An electron in a plane with charges 6 and −1 at a separation of 0.04: finding a lower bound with a short, complete proof

An electron moves in the xz plane around two fixed point charges on the z axis: A, of charge 6, at z = −0.02, and B, of charge −1, at z = 0.02. Its distances are a from A and b from B. E is the ground-state energy. In atomic units, without the constant Coulomb energy between A and B,
  H = −∇²/2 + V, with V = 1/b − 6/a.
A large variational calculation gives E ≈ −54.4777 (computed), and the continuum starts at 0. The task is to prove a lower bound without a basis set.

Use the elliptic coordinates λ = 25(a + b) and μ = 25(a − b), and let p = λ² − μ², so that λ ≥ 1, −1 ≤ μ ≤ 1 and V = 350μ/p − 250λ/p. The lowest state is unique and has no nodes, so it is a function of λ and μ. With Δ = ∇²,
  |∇λ|² = 2500(λ² − 1)/p, |∇μ|² = 2500(1 − μ²)/p, ∇λ·∇μ = 0, Δλ = 2500λ/p, Δμ = −2500μ/p.

The local energy of φ = exp(−S) is
  W = Hφ/φ = V + ΔS/2 − |∇S|²/2.
For any state ψ of this form, integration by parts gives ⟨ψ|H − W|ψ⟩ = ∫|∇ψ − ψ∇φ/φ|²/2 ≥ 0, so E ≥ inf W (Barta's inequality). Here S must be finite inside the region. It may have cusps, but no kink across a line, which would add a delta function to W. To be checked by hand, the proof must be short, so allow at most 25 terms in the numerator of W minus a constant, as one fraction in λ and μ. Limits are for ε → 0⁺. Proved bounds are rounded outwards.

A beam search adds simple terms to S one at a time, within that limit, with constants sized from the variational calculation. At each step it keeps up to three forms of S, judged by their gap to the computed E and the length of the numerator, and in all it tries about 180. The steps below retrace the start of the winning form, and show in hindsight that all but the last fall short of the final bound. Each new term is compared with others that are picked afterwards, from those that do clearly worse, or from the best few of those that are too long for the search.

Start with S = αλ + βμ, for which
  W = −1250α²(λ² − 1)/p − 1250β²(1 − μ²)/p + 250(5α − 1)λ/p + 50(7 − 25β)μ/p.
A search over simple configurations finds a few that bound inf W from above.
  At λ = 1 + ε, μ = −1 (at A), εW tends to C₁ = 625α + 625β − 300, which must not be negative.
  At λ = 1/ε + 1, μ = −1 (far away, on the axis, on the side of A), W tends to W₁ = −1250α².
  At λ = 1, μ = 0 (between A and B, in the midplane), W is W₂ = −1250β² + 1250α − 250.
So inf W ≤ 23W₁/30 + 7W₂/30 + 3C₁/13 = −2875α²/3 − 875β²/3 + 17000α/39 + 1875β/13 − 4975/39, which is concave. Whatever the coefficients, that is at most −60.1.

Some candidates for a term γf, with all the coefficients optimized (computed):
  f | terms in the numerator | best γ | inf W
  λ² | 7 | no gain (meaning under about 1% of what is left to gain)
  ln(2 − μ²) | 13 | −0.0074 | −60.4
  μ⁵ | 11 | −0.0010 | −61.9
  ln(λ) | 7 | 0.014 | −58.5
Another candidate within the limit, λ/(5 + λ), does better at this step. But the winning form has f = ln(λ), for which Δf = 2500/(λ²p), so that S = αλ + βμ + γ ln(λ) and
  W = −1250γ(λ² − 1)/(λ²p) + 1250γ/p − 1250β²(1 − μ²)/p + 250(5α − 1)λ/p + 50(7 − 25β)μ/p − 1250(γ/λ + α)²(λ² − 1)/p.
A search over simple configurations finds a few that bound inf W from above.
  At λ = 1, μ = −2/3 (between A and B, 0.0067 from A), W is W₁ = −1250β² + 2250α + 1500β + 2250γ − 870.
  At λ = 2, μ = −1/3 (0.033 from A), W is W₂ = −6750α²/7 − 6750αγ/7 − 2000β²/7 − 3375γ²/14 + 4500α/7 + 750β/7 + 1125γ/14 − 1110/7.
  At λ = 31, μ = 1 (on the axis, 0.60 from B), W is W₃ = −1250α² − 2500αγ/31 − 1250γ²/961 + 3875α/96 − 125β/96 + 125γ/92256 − 185/24.
So inf W ≤ W₁/30 + 17W₂/30 + 2W₃/5 = −7325α²/7 − 125575αγ/217 − 1425β²/7 − 3689825γ²/26908 + 153025α/336 + 37025β/336 + 38920675γ/322896 − 10243/84, which is concave. Whatever the coefficients, that is at most −57.3.

Some candidates for a term δf, with all the coefficients optimized (computed):
  f | terms in the numerator | best δ | inf W
  μ² | 9 | 0.0068 | −55.9
  1/(3 + μ) | 27 | 0.084 | −57.0
  μ⁵ | 13 | −0.0011 | −58.2
  λ² | 9 | no gain
Another candidate within the limit, ln(4 − μ), does better at this step. But the winning form has f = μ², for which Δf = 5000(1 − 2μ²)/p, so that S = αλ + βμ + γ ln(λ) + δμ².
The winning form has two more terms, 1/λ² and μ³, which raise inf W to about −54.93 (computed). But no short proof is found beyond this step, so stop here.
This step's optimum has α ≈ 0.211, β ≈ 0.276, γ ≈ 0.0104 and δ ≈ 0.00681. To leave room to round the coefficients, aim for E ≥ −56. No short proof of that is found, so settle for E ≥ −56.4.

Round the coefficients to fractions one at a time, optimizing the rest again. Repeat with larger denominators, and keep the shortest proof found. With S = 0.212λ + 0.274μ + 0.012 ln(λ) + 0.006μ²,
  p(V + 56.4) = 56.4λ² − 250λ + 350μ − 56.4μ²
  pΔS/2 = 15/λ² + 265λ + 15 − 342.5μ − 30μ²
  p|∇S|²/2 = 1250(0.012/λ + 0.212)²(λ² − 1) + 1250(1 − μ²)(0.274 + 0.012μ)²
The variables separate, as p(W + 56.4) = F + G with
  F = 15.18/λ² + 6.36/λ + 56 + 8.64λ + 0.22λ²
  G = −78.845 − 0.72μ + 7.265μ² + 8.22μ³ + 0.18μ⁴
Numerically, F is lowest near λ = 1.63, at 80.3, and G near μ = −1.00, at −78.9. As p > 0, it is enough to prove F ≥ 80 and G ≥ −80.
Clearing the denominators of F,
  N = 50λ²(F − 80) = 759 + 318λ − 1200λ² + 432λ³ + 11λ⁴
Put λ = 1 + w, with w ≥ 0. Then
  N = 320 − 742w + 162w² + 476w³ + 11w⁴
Rounding each coefficient down gives N ≥ Q, where
  Q = 320 − 750w + 160w² + 470w³ + 11w⁴
    Its terms come closest to cancelling near w = 0.64, so try simple squares, including some that are small there, and choose among them by linear programming:
    = 10(2 − 3w)²(8 + 5w) + 10w + 40w² + 20w³ + 11w⁴
Clearing the denominators of G,
  M = 200(80 + G) = 231 − 144μ + 1453μ² + 1644μ³ + 36μ⁴
Put μ = 1 − 2v, with 0 ≤ v ≤ 1. Then
  M = 3220 − 15676v + 26404v² − 14304v³ + 576v⁴ = (1 − 2v)²(1 − v)(3131 + 72v²) + (1 − v)(89 + 1284v²) + 68v(1 − v²)² + 220v⁵
In the final forms, every term is a product of squares and of factors that are nonnegative in the allowed ranges, so W ≥ −56.4 everywhere, and E ≥ −56.4.